Randomly cut springs in a harmonic triangular superlattice: the zero-point energy

Atoms of mass 1 (A) and 3 (B) on the infinite triangular superlattice (a triangular lattice with A on one of its three sublattices and B on the others) have one displacement x each. An A site (1/3 of all) has 6 AB bonds, and a B site has 3 AB bonds and 3 BB bonds. A bond costs ½K(x_i − x_j)², with K = 1 (AB) and 1 (BB). Independently, with probability 1/2, each AB bond is removed.
Bound the quantum ground-state energy per atom, e, with ħ = 1.

Bounds and ranges, including those in percent, are rounded outwards (lower ends down, upper ends up). Gaps and other percentages come from the printed bounds.

Let ξ = 1 or 0 be the factor on an AB bond's stiffness, so that ξ_k = ⟨ξᵏ⟩ = 1/2 for every k ≥ 1. With D the force-constant matrix in mass-weighted coordinates, e = ½ tr √D per atom. This is 0.85296 to 0.85300 if every ξ = 1, and 0.31477 to 0.31545 if every ξ = 0. It is jointly concave in the ξ's and, as a trace norm, jointly convex in their square roots. By Jensen's inequality, the uniform crystal with ξ = 1/2 gives e ≤ 0.676, and that with ξ = 1/4 = ⟨√ξ⟩² gives e ≥ 0.557. Raising one ξ lowers D^(−1/2), and with it the slope of e in any other, so e is also concave in the probability. Two pure domains thus give e ≥ 1/2 × 0.85296 + 1/2 × 0.31477 ≥ 0.583.

At most μ₀ = 1 mode per atom can have ω > 0. The moments μ_k = tr Dᵏ per atom are sums over closed walks on the springs. Staying on one has the weight K(1/m_i + 1/m_j), and stepping to another at the same atom ±K/m. Using one AB bond j times brings a factor ξ_j:
μ₁ = 2/3 + (8/3)ξ₁ = 2
μ₂ = 8/9 + (4/3)ξ₁ + (32/9)ξ₂ + (94/9)ξ₁² = 107/18
μ₃ = 4/3 + (8/3)ξ₁ + (8/3)ξ₂ + (128/27)ξ₃ + (376/9)ξ₁ξ₂ + (1084/27)ξ₁³ = 131/6
μ₄ = 172/81 + (16/3)ξ₁ + (140/27)ξ₂ + (20/27)ξ₁² + (128/27)ξ₃ + (376/27)ξ₁ξ₂ − (80/9)ξ₁³ + (512/81)ξ₄ + (6016/81)ξ₁ξ₃ + (1274/27)ξ₂² + (2728/9)ξ₁²ξ₂ + (1088/9)ξ₁⁴ = 1643/18

Now 2e sums ω over the modes, and μ_k sums ω²ᵏ. By Hölder's inequality, e ≤ ½√(μ₀μ₁) ≤ 0.7072 and e ≥ ½√(μ₁³/μ₂) ≥ 0.5800. Polynomials that are nonnegative for ω ≥ 0 and have no odd power beyond ω, summed over the modes, do better:
(ω − 1)²(ω − 2)²(ω² + 6ω + 11) = ω⁶ − 12ω⁴ + 75ω² − 108ω + 44 ≥ 0, so 216e ≤ 44μ₀ + 75μ₁ − 12μ₂ + μ₃, or e ≤ 0.6690.
ω(ω − 1.5)²(ω − 2)²(244ω³ + 1708ω² + 4309ω + 4116) = 244ω⁸ − 3194ω⁶ + 16155.25ω⁴ − 47655ω² + 37044ω ≥ 0, so 74088e ≥ 47655μ₁ − 16155.25μ₂ + 3194μ₃ − 244μ₄, or e ≥ 0.6308.

Such polynomials with n double roots need the moments up to μ_2n, and the best roots are Gauss nodes. The moments are exact, from an expansion in the fluctuations of ξ with the listed number of terms.
n | μ_2n/μ_(2n−1) | terms | e ≥ | e ≤ | gap/upper bound | seconds from n − 1 to n
2 | 4.18 | 296 | 0.634 | 0.669 | 5.2% | 0.002
3 | 4.82 | 2411 | 0.6477 | 0.6627 | 2.3% | 0.008
4 | 5.22 | 18734 | 0.6529 | 0.6607 | 1.2% | 0.05
5 | 5.49 | 140633 | 0.6551 | 0.6598 | 0.71% | 0.5
6 | 5.70 | 1034613 | 0.65634 | 0.65928 | 0.45% | 5
In all, 0.65634 ≤ e ≤ 0.65928.

The random mixture lies 12.3% to 13.0% above two pure domains. At other probabilities, with n = 5:
probability | μ₁ | μ₂ | e ≥ | e ≤ | excess over domains
0.1 | 46/15 | 6187/450 | 0.81593 | 0.81889 | 2.0% to 2.5%
0.25 | 8/3 | 751/72 | 0.7603 | 0.7637 | 5.8% to 6.4%
0.75 | 4/3 | 199/72 | 0.5201 | 0.5293 | 15.6% to 17.9%
0.9 | 14/15 | 667/450 | 0.4092 | 0.4234 | 10.8% to 14.9%